Exactly solvable pieces for the spin-1/2 Heisenberg model on the pendant-spin trillium lattice, J = (1, 1)

Spins 1/2 sit on the infinite trillium lattice with one extra site hanging from every site. Its 3D cell has eight sites (A1 to A4, B1 to B4), and A2(0,0,−1) is A2 shifted by (0,0,−1) cells. Each cell's 16 bonds form two symmetry classes:
class 1, J₁ = 1: A1–A2, A1–A2(0,0,−1), A1–A3, A1–A3(0,1,0), A1–A4, A1–A4(1,0,0), A2–A3, A2–A3(1,0,0), A2–A4(1,0,1), A2–A4(1,−1,1), A3–A4(0,−1,0), A3–A4(0,−1,1) (making a connected net)
class 2, J₂ = 1: A1–B1, A2–B2, A3–B3, A4–B4 (to the pendant sites, making dimers)
H = Σ J Sᵢ·Sⱼ counts each bond once, with ħ = 1. Bound the ground-state energy per site, e.

Decimal bounds are rounded outwards (lower ones down, upper ones up). Gaps and percentages come from the printed numbers.

Let cₖ be the mean of ⟨S·S⟩ over class k. The classes have 3/2 and 1/2 bonds per site, so e = (3/2)c₁ + (1/2)c₂. An operator inequality on a small piece, averaged over its symmetry copies, constrains c₁ and c₂ in any state. Minimizing e under such constraints gives a lower bound. A piece's sites are numbered as listed, and a sum of spins shares its letter with its quantum number.

Single bonds allow −3/4 ≤ c₁, c₂ ≤ 1/4, so e ≥ −3/2, with the optimum c = (−3/4, −3/4).

Stars.
(a) On the four-arm star {A1, A2, A3, A4, B1}, K = S₂+S₃+S₄+S₅ and T = S₁+K give S₁·K = (1/2)T(T+1) − (1/2)K(K+1) − 3/8, with minimum −3/2 at (K, T) = (2, 3/2) (next −1 at (1, 1/2), then 0 at (0, 1/2)). Its bonds 1–2, 1–3, 1–4 (class 1) and 1–5 (class 2) give 3c₁ + c₂ ≥ −3/2, which the last optimum's −3 violates.
By (a), e = (1/2)(3c₁ + c₂) ≥ −3/4, now at c = (−1/4, −3/4).

Simplices.
(b) On the triangle {A1, A2, A3}, T = S₁+S₂+S₃ gives S₁·S₂ + S₁·S₃ + S₂·S₃ = (1/2)T(T+1) − 9/8, with minimum −3/4 at T = 1/2 (next 3/4 at 3/2). Its three bonds of class 1 give 3c₁ ≥ −3/4, which the last optimum's −3/4 just meets.
They gain nothing, as c = (−1/4, −3/4) still satisfies the one inequality kept for these pieces.

Pieces with weighted inner bonds.
(c) On the tailed triangle {A1, B1, A2, A3}, K = S₃+S₄, L = S₂+K and T = S₁+L give 2S₁·L + S₃·S₄ = T(T+1) − L(L+1) + (1/2)K(K+1) − 3/2, with minimum −9/4 at (K, L, T) = (0, 1/2, 0) and (1, 3/2, 1) (next −5/4 at (1, 1/2, 0)). Its bonds 1–3, 1–4, 3–4 (class 1) and 1–2 (class 2), counted with their weights, give 5c₁ + 2c₂ ≥ −9/4, which the last optimum's −11/4 violates.
(d) On the 8-site piece {A1, B1, A2, A3, A4, A3(0,1,0), A2(0,0,−1), A4(1,0,0)}, K = S₃+S₄, L = S₅+S₆, M = S₇+S₈, N = S₂+K+L+M and T = S₁+N give 2S₁·N + S₇·S₈ + S₅·S₆ + S₃·S₄ = T(T+1) − N(N+1) + (1/2)M(M+1) + (1/2)L(L+1) + (1/2)K(K+1) − 3, with minimum −15/4 at (K, L, M, N, T) = (0, 0, 0, 1/2, 0), (0, 0, 1, 3/2, 1), (0, 1, 1, 5/2, 2) and (1, 1, 1, 7/2, 3) (next −11/4), up to swapping like groups of sites. Its bonds 1–3, 1–4, 1–5, 1–6, 1–7, 1–8, 3–4, 5–6, 7–8 (class 1) and 1–2 (class 2), counted with their weights, give 15c₁ + 2c₂ ≥ −15/4, which the last optimum's −21/4 violates.
By (c) and (d), e = (9/40)(5c₁ + 2c₂) + (1/40)(15c₁ + 2c₂) ≥ −81/160 − 3/32 = −3/5, now at c = (−3/20, −3/4).

Trial states give upper bounds.
Point the spins in a plane, with A1 at 0°, A2 at 120°, A3 at 240°, A4 at 120°, B1 at 180°, B2 at 300°, B3 at 60°, B4 at 300°, and turn them by 0°, 0° and 240° per cell along the three axes. Then c₁ = (1/4)cos 120° and c₂ = (1/4)cos 180°, so e ≤ −5/16 = −0.3125.
Put A3, A4, B1 and B2 down and A1, A2, B3 and B4 up in every cell. Then 8 of 12 and 4 of 4 bonds are antiparallel, so c = (−1/12, −1/4) and e ≤ −1/4 = −0.25.
On each antiparallel bond, with i up and j down, now apply exp(−2iθ SˣᵢSʸⱼ), and write s = sin θ, u = cos θ. These gates commute, and a partner of spin S shortens a site's mean spin by u^(2S). Summing 2S over a site's partners gives m = 5 (A1, A2, A3, A4) and 1 (B1, B2, B3, B4). With g = uᵐ⁻¹, a gated bond's ⟨S·S⟩ is multiplied by gᵢgⱼ + s(gᵢ + gⱼ), and any other's by u^(2S) for each partner that its ends don't share:
  c₁ = −(1/12)u⁸ − (1/3)su⁴
  c₂ = −(1/4)u⁴ − (1/4)s − (1/4)su⁴
At s = 0.33, c ≈ (−0.13989, −0.34652) and e ≤ −0.3830.
Or isolate the bonds {A1, B1}, {A2, B2}, {A3, B3} and {A4, B4}, repeated in every cell. Rotation-averaged ground states make all other bonds vanish. So e ≤ (−4 × 3/4)/8 = −3/8 = −0.375.

Each row keeps the pieces above it, except in the last column. Gaps run from the exact fractions above to the −0.3830 of the gated state, relative to its magnitude.
pieces added | inequalities kept for these pieces (the strongest for each left side) | e ≥ | gap | e ≥ from these and single bonds
single bonds | 4 | −1.5000 | 292% | −1.5000
stars | 5 | −0.7500 | 96% | −0.7500
simplices | 1 | −0.7500 | 96% | −0.7500
pieces with weighted inner bonds | 8 | −0.6000 | 57% | −0.6000
The last column also rests on:
  for simplices, e = (1/2)c₂ + (1/2)(3c₁) ≥ −3/8 − 3/8 = −3/4
Of the inequalities kept in all rows together, ten aren't printed above, as no bound in the table needs them.

So −0.6000 ≤ e ≤ −0.3830. The gated state leaves slack 0.8575 in (c) and 0.9586 in (d). Multiplied by 9/40 and 1/40, that is 89% and 11% of the gap of 0.2170. With e ≤ −0.3830, the inequalities above force −0.247 ≤ c₁ ≤ −0.005; c₂ ≤ −0.026.

Varying J₂ alone also uses:
  15c₁ ≥ −13/4, from weights 2 (1–2, 1–3, 1–4, 1–5, 1–6, 1–7) and 1 (2–3, 4–5, 6–7) on the three-triangle windmill {A1, A2, A3, A4, A3(0,1,0), A2(0,0,−1), A4(1,0,0)}
The bound is then a broken line:
J₂ | optimal c | e ≥
0 to 2/5 | (−13/60, −1/4) | −13/40 − (1/8)J₂
2/5 to 2 | (−3/20, −3/4) | −9/40 − (3/8)J₂